30 + 12 unequal charges on the sphere S² with the logarithmic repulsion −ln r

42 classical particles lie on the unit sphere in ℝ³: 30 of kind A with charge q = 1 and 12 of kind B with charge q = 2. A pair at chord distance r has the energy qq′ times −ln r. Enclose the lowest total energy E₀.

Bounds are rounded outwards (lower ones down, upper ones up). Unless stated otherwise, gaps come from the printed bounds, and shares of the gap are rounded so that they add up.

With t = x·y = 1 − r²/2, two unit charges have f(t) = −½ ln(2 − 2t). The zonal polynomials of S² are P₁ = t, P₂ = (3t² − 1)/2, P₃ = (5t³ − 3t)/2, P₄ = (35t⁴ − 30t² + 3)/8, … By the addition theorem, Σ_ij z_i z_j P_k(t_ij) ≥ 0 for any weights z.

First take z = q. Then any h = Σ c_k P_k ≤ f with c₁, c₂, … ≥ 0 gives E₀ ≥ [2916c₀ − 78h(1)]/2, as Σq = 54 and Σq² = 78. That is the Delsarte–Yudin problem for M = 486/13 ≈ 37.385 equal particles. If their low multipoles vanished, a particle's partners would have Σ t^j = M⟨t^j⟩ − 1, with the uniform average ⟨t^j⟩, that is −1, 11.4615, −1, 6.4769, −1, 4.3407, … The best h of degree m touches f at the nodes t of their Gauss or Radau rule, with weights w, and proves 39 Σ w f. The table skips some m, and uses the unrounded t and w.
m | t (w) | f(t) | lower bound
1 | −0.027 (36.38) | −0.3601 | −512
2 | −1 (9.07), 0.296 (27.31) | −0.6931, −0.1713 | −427.8
3 | −0.591 (18.11), 0.531 (18.27) | −0.5786, 0.03161 | −386.2
4 | −1 (4.01), −0.314 (18.52), 0.637 (13.85) | −0.6931, −0.4830, 0.1606 | −370.8
5 | −0.783 (9.99), −0.038 (16.02), 0.715 (10.38) | −0.6358, −0.3651, 0.2816 | −361.66
10 | −1 (0.6), −0.872 (4.2), −0.551 (7.66), −0.084 (9.42), 0.413 (8.75), 0.810 (5.76) | −0.6931, −0.6602, −0.5660, −0.3869, −0.08007, 0.4843 | −354.24

A single h touches f at the same t for all pairs, whatever their charges. Instead give pairs of the kinds a and b their own h_ab = c_ab + Σ G_k[a, b] P_k ≤ f. If the matrices G_k are positive semidefinite, each multipole term T_k = ½ Σ_ij q_i q_j G_k[a_i, a_j] P_k(t_ij) is nonnegative, and E is a constant plus Σ_pairs qq′(f − h_ab) + Σ T_k. A certificate of degree 4, checked in interval arithmetic, is
h_AA = −0.2302 + 0.665 P₁ + 0.287 P₂ + 0.138 P₃ + 0.053 P₄
h_AB = −0.2312 + 0.657 P₁ + 0.277 P₂ + 0.126 P₃ + 0.044 P₄
h_BB = −0.2324 + 0.65 P₁ + 0.268 P₂ + 0.116 P₃ + 0.037 P₄
The G_k pass an exact positivity test, with determinants 0.00060, 0.00019, 0.00013, 2.5×10⁻⁵. The constant is qq′c_ab for each pair, less ½q² Σ_k G_k[a, a] for each particle:
E₀ ≥ 435 × (−0.2302) + 720 × (−0.2312) + 264 × (−0.2324) − 15 × 1.143 − 24 × 1.071 = −370.8036.

Semidefinite programs give the best certificates. The middle columns are the dual optimum's nearest shell with at least 0.05 partners, as t (partners), and are uncertified.
degree | A around A | A around B | B around B | lower bound | seconds
1 | −0.01 (29) | −0.03 (30) | −0.05 (11) | −511 | 0.06
2 | 0.319 (22.27) | 0.292 (21.87) | 0.265 (8.6) | −427.7 | 0.09
4 | 0.668 (12.19) | 0.632 (9.83) | 0.594 (5.12) | −370.5 | 0.2
7 | 0.826 (6.83) | 0.776 (3.58) | 0.723 (3.87) | −354.91 | 0.3
11 | 0.869 (3.4) | 0.803 (5.36) | 0.723 (1.79) | −353.156 | 0.5
18 | 0.868 (3.56) | 0.808 (4.63) | 0.738 (1.94) | −353.0559 | 1.0
24 | 0.869 (3.11) | 0.808 (5.52) | 0.737 (1.22) | −353.0527 | 1.8

The best of 800 numerical descents (point group C1) has its nearest pairs in these ranges (up to four in a row).
pairs | t (partners) | energy of all such pairs
A around A | 0.89 to −0.99 (29) | −83.3540
A around B | 0.83 to 0.77 (3.83), 0.63 to 0.34 (4.67), 0.27 to −0.99 (21.5) | −210.8883
B around B | 0.76 to 0.73 (2.5), 0.46 to 0.27 (2.67), 0.12 to 0.09 (1), −0.09 to −0.17 (0.83) | −58.7187
So −353.0527 ≤ E₀ ≤ −352.9610. Relative to the correlation energy (the 78.89 saved over random positions), the gap is 1.6% with a single h of degree 10, and with matrices 200% at degree 1, 95% at 2, 22% at 4, 2.5% at 7, 0.25% at 11, 0.12% at 18 and 0.12% at 24.

From unrounded values, the last gap comes from f − h on AA pairs (28%), f − h on AB pairs (14%), T₁₁ (12%), T₁₃ (6%) and other terms, each no larger (40% in all). In the degree-24 certificate, the top eigenvectors of G₁, G₂, …, times the charges, weight a B 1.96, 1.89, 1.77, 1.62, 1.43, 1.2, 0.92, 0.58 times as much as an A, against the charge ratio 2.